Inner projections for two electrons on a 4-sphere

Two electrons on the surface of a 4-sphere in ℝ⁵ have H = −½(∇₁² + ∇₂²) + V, with V = 10/r along the chord r, for unit radius. For a radius of 10 bohr the energy is E/100 hartree. E is the third level of symmetry ³Dᵉ, whose states are functions of r times x₁y₁ − x₂y₂.

Bounds are rounded outwards (lower ones down, upper ones up). Gaps come from the printed numbers.

Write the state as f(r) times the free state with orbital momenta 0 and 2. On f, H = 5 + K + V, and means ⟨…⟩ have the weight r⁵(4 − r²)² on [0, 2]. Here Krᵏ = ¼k(k + 10) rᵏ − k(k + 4) rᵏ⁻², so Kr = −5/r + (11/4)r, Kr² = −12 + 6r² and Kr³ = −21r + (39/4)r³. Its levels are 0, 6, 14, 24, 36, … ⟨Krᵏ⟩ = 0 and ⟨r⟩ = 320/231 give ⟨r⁻¹⟩ = 16/21, ⟨r²⟩ = 2, ⟨r³⟩ = 1280/429, ⟨r⁴⟩ = 32/7, ⟨r⁵⟩ = 1024/143, ⟨r⁶⟩ = 80/7, ⟨r⁷⟩ = 4096/221, ⟨r⁸⟩ = 640/21 and ⟨r⁹⟩ = 16384/323.

Schwarz's inequality gives V ≥ |g⟩⟨g|/⟨g²/V⟩ for any g. Choosing g = (K − ε)f makes this weaker repulsion solvable: it lifts as many of K's levels above ε as the quadratic form G = ⟨fg⟩ + ⟨g²/V⟩ has negative directions. Try f = 1 − (7/6)r² + (7/24)r⁴, with Kf = 14 − (49/3)r² + (49/12)r⁴ and 1/V = r/10:
⟨f²⟩ = ⟨1 − (7/3)r² + (35/18)r⁴ − (49/72)r⁶ + (49/576)r⁸⟩ = 1 − 14/3 + 80/9 − 70/9 + 70/27 = 1/27
⟨rf²⟩ = ⟨r − (7/3)r³ + (35/18)r⁵ − (49/72)r⁷ + (49/576)r⁹⟩ = 320/231 − 8960/1287 + 17920/1287 − 25088/1989 + 12544/2907 = 142400/2909907.
So G = (14240/2909907)(ε − 14)² − (1/27)(ε − 14), negative from 14.000 to 21.568. Hence E − 5 ≥ 21.568.

At ε = 22.82, one of three levels must be lifted:
f = 1 + 6.043r − 10.28r² + 3.761r³
g = −30.215/r + 100.54 − 200.26401r + 172.9096r² − 49.15627r³
⟨fg⟩ ≈ −2.18866
⟨g²/V⟩ ≈ 2.18796.
G ≈ −0.00070 < 0, so E − 5 ≥ 22.82. Bazley's projection on 3, 4, 8, 16 and 32 of K's eigenfunctions gives 22.807, 22.915, 22.9500, 22.951967 and 22.9520547.

Building f from the first n of 1, r, r², …, with Rayleigh–Ritz in the same, encloses E − 5. Gaps are relative to V's shift of this level, about 8.95.
n | lower | upper | gap | time
6 | 22.95195 | 22.95209 | 0.0016% | 20 ms
8 | 22.95205836819 | 22.95205836825 | 6.7×10⁻¹⁰% | 30 ms
So 27.95205836819 ≤ E ≤ 27.95205836825.